Choosing moments to bound the energy of a seven-site cluster with 12 bonds in the Hubbard model

The seven sites have one orbital each, and the 12 bonds are 1–2–…–7, 1–3, 1–4, 2–4, 2–6, 3–6 and 4–7. The Hamiltonian is H = −t Σ hᵢⱼ + U Σ nᵢ↑nᵢ↓, where hᵢⱼ = Σσ (c†ᵢσ cⱼσ + h.c.) hops along a bond. Here t = 1 and U = 2, so energies are in units of t.

E₀ is the lowest energy of this finite lattice model with eight electrons. Which of nine families of constraints raise a lower bound on it most cheaply?

Bounds are rounded outwards (lower ones down, upper ones up), and in the table of candidates, shares between 1.5% and 2% are rounded down. Unless stated otherwise, gaps and percentages come from the printed numbers.

The one-electron levels are −3.683, −1, −0.169, 0, 1, 1.224 and 2.628, so eight free electrons close a shell below a gap of 1.000, at a total of −9.70. With the interaction, the best determinant found, with Sᶻ = 1, gives E₀ ≤ −4.6741, and a Lanczos vector of spin 0 over 1225 determinants gives E₀ ≤ −4.9765. Their difference, 0.3024, serves as the correlation energy.

A ground state makes the matrix ⟨A†B⟩ positive semidefinite for A, B in any list of operators, and has ⟨A†(Σnᵢ − 8)⟩ = 0, so the least ⟨H⟩ under these conditions is a lower bound. The first list has 1, cᵢσ, nᵢ, nᵢ↑nᵢ↓, cᵢ↑cᵢ↓, the spins Sᵢ and their adjoints. Averaging over spin rotations and the four permutations of the sites that preserve H leaves 92 unknown moments, and the bound is −7.1136. No state has the optimal moments found. They make site 4 empty, single and double with probabilities p₀ = 0.000, p₁ = 0.987 and p₂ = 0.013, for which Cauchy–Schwarz limits √(⟨h₁₄⟩² + ⟨h₂₄⟩² + ⟨h₃₄⟩² + ⟨h₄₅⟩² + ⟨h₄₇⟩²) to √(8p₁)(√p₀ + √p₂) = 0.32, yet they have √(1.363² + 0.047² + 0.047² + 1.007² + 1.007²) = 1.97.

At site 1 the equations of motion are
  [c₁↑, H] = −c₂↑ − c₃↑ − c₄↑ + 2n₁↓c₁↑,
  [n₁↓c₁↑, H] = 2n₁↓c₁↑ − (n₁↓c₂↑ − S⁻₁c₂↓ + c†₂↓c₁↑c₁↓) − (n₁↓c₃↑ − S⁻₁c₃↓ + c†₃↓c₁↑c₁↓) − (n₁↓c₄↑ − S⁻₁c₄↓ + c†₄↓c₁↑c₁↓).
They suggest some of these nine candidates, each taken together with adjoints, spin-rotated images and i ↔ j:
- Hubbard operators: nᵢ↓cᵢ↑ on the 7 sites
- bond hops: c†ᵢσ cⱼσ′ on the 12 bonds
- spin-dressed electrons: Sᶻᵢcⱼ↑ + S⁻ᵢcⱼ↓ on the 12 bonds
- pair-dressed holes: c†ⱼ↓cᵢ↑cᵢ↓ on the 12 bonds
- exchange operators: Sᵢ·Sⱼ on the 12 bonds
- assisted hops: Σσ (nᵢ,−σ − ½)c†ᵢσ cⱼσ on the 12 bonds
- distant spin dressings: Sᶻᵢcₖ↑ + S⁻ᵢcₖ↓ on the 9 pairs i, k two bonds apart
- distant hops: c†ᵢσ cₖσ′ on the 9 pairs i, k two bonds apart
- three-site density matrices: ρ ⪰ 0 on the 23 connected triples

Each round tries every candidate left. The table gives the share of the remaining gap that it closes, and in brackets the moments that it adds. Of those that close at least 2% and a third of the round's largest share, the best per added moment is kept. A row ends when its family is kept. We stop after six rounds. Figures for sets whose bounds aren't printed use unrounded values.

candidate | round 1 | round 2 | round 3 | round 4 | round 5 | round 6
Hubbard operators | 69% (34)
bond hops | 62% (165) | 22% (152) | 3% (112) | 1% (90) | 15% (56)
spin-dressed electrons | 0% (167) | 69% (182)
pair-dressed holes | 34% (148) | 10% (185) | 25% (254) | 33% (295)
exchange operators | 0% (75) | 0% (75) | <0.1% (66) | 0.2% (48) | 1.6% (48) | 2% (48)
assisted hops | 37% (357) | 17% (332) | 0.4% (317) | 0.3% (317) | 4% (254) | 9% (346)
distant spin dressings | 0% (95) | 32% (109) | 47% (176)
distant hops | 13% (104) | 1% (95) | 2% (72) | 0.2% (53) | 9% (45) | 13% (50)
three-site density matrices | 59% (720) | 53% (686) | 33% (564) | 22% (536) | 35% (414) | 26% (400)

round | added | moments | largest block | seconds for the kept set | E₀ ≥ | gap/correlation energy
1 | Hubbard operators | 126 | 10 | 0.04 | −5.6429 | 220%
2 | spin-dressed electrons | 308 | 23 | 0.2 | −5.1813 | 68%
3 | distant spin dressings | 484 | 32 | 0.5 | −5.0852 | 36%
4 | pair-dressed holes | 779 | 45 | 0.8 | −5.0490 | 24%
5 | bond hops | 835 | 45 | 1.2 | −5.0382 | 20%
6 | distant hops | 885 | 45 | 0.7 | −5.0302 | 18%

The spin-dressed electrons work together with the Hubbard operators: they raise the bound by under 0.001 in round 1, but by 0.4616 in round 2. Once the Hubbard operators are in, the gain from bond hops falls from 1.315 to 0.148. Leaving one family out of the final set multiplies its gap by 4.2 (Hubbard operators), 3.2 (spin-dressed electrons), 1.72 (distant spin dressings), 1.89 (pair-dressed holes), 1.23 (bond hops) and 1.15 (distant hops).

Here are some uncertified moments of the optima found, beside the symmetry-averaged trial state's. Spin correlations are left out where the energy needn't fix them yet.

moment | round 1 | round 2 | round 6 | trial state
⟨n₁⟩ | 1.036 | 0.987 | 0.975 | 0.951
⟨n₂⟩ | 1.021 | 1.034 | 0.960 | 0.782
⟨n₄⟩ | 1.173 | 1.149 | 1.137 | 1.139
⟨n₅⟩ | 1.249 | 1.285 | 1.373 | 1.574
⟨n₆⟩ | 1.252 | 1.227 | 1.220 | 1.199
⟨n₁↑n₁↓⟩ | 0.153 | 0.166 | 0.166 | 0.160
⟨n₂↑n₂↓⟩ | 0.106 | 0.159 | 0.144 | 0.094
⟨n₄↑n₄↓⟩ | 0.255 | 0.266 | 0.264 | 0.274
⟨n₅↑n₅↓⟩ | 0.277 | 0.324 | 0.414 | 0.598
⟨n₆↑n₆↓⟩ | 0.319 | 0.317 | 0.321 | 0.313
⟨h₁₂⟩ | 0.739 | 0.749 | 0.732 | 0.696
⟨h₁₄⟩ | 0.985 | 1.101 | 1.142 | 1.202
⟨h₂₃⟩ | 0.832 | 0.738 | 0.937 | 1.440
⟨h₂₄⟩ | 0.159 | 0.111 | 0.089 | 0.041
⟨h₂₆⟩ | 0.772 | 0.820 | 0.817 | 0.798
⟨S₁·S₂⟩ | – | −0.099 | −0.072 | −0.049
⟨S₁·S₄⟩ | – | −0.189 | −0.193 | −0.211
⟨S₂·S₃⟩ | – | −0.059 | −0.132 | −0.308
⟨S₂·S₄⟩ | – | −0.023 | −0.008 | 0.0001

The mean occupations per one-electron orbital, each rounded on its own, are:

level | round 1 | round 2 | round 6 | trial state
−3.683 | 1.998 | 1.983 | 1.981 | 1.979
−1.000 | 1.975 | 1.952 | 1.942 | 1.947
−0.169 | 1.829 | 1.847 | 1.859 | 1.878
0.000 | 1.289 | 1.365 | 1.544 | 1.987
1.000 | 0.605 | 0.664 | 0.491 | 0.062
1.224 | 0.277 | 0.145 | 0.129 | 0.099
2.628 | 0.027 | 0.044 | 0.053 | 0.049

With the multipliers checked in interval arithmetic, the families kept give −5.0302 ≤ E₀ ≤ −4.9765. For other values of U, here is the bracket with the first list and Hubbard operators, and the share of it that one more family closes.

U | −8 | −2 | 1 | 4 | 8 | 16
E₀ ≤ | −35.196 | −15.189 | −7.232 | −1.806 | 3.310 | 11.969
E₀ ≥ | −36.145 | −15.386 | −7.335 | −2.967 | 1.695 | 10.218
bond hops | 10% | 19% | 38% | 15% | 11% | 12%
spin-dressed electrons | 19% | 48% | 79% | 65% | 62% | 64%
pair-dressed holes | 25% | 20% | 17% | 4% | 2% | 1%
exchange operators | 0% | 0% | 0% | 0% | 0% | 0%
assisted hops | 25% | 5% | 5% | 20% | 26% | 41%
distant spin dressings | 6% | 25% | 40% | 36% | 30% | 24%
distant hops | 0% | 0% | 0% | 0.4% | 0% | 0%
three-site density matrices | 61% | 52% | 47% | 53% | 54% | 62%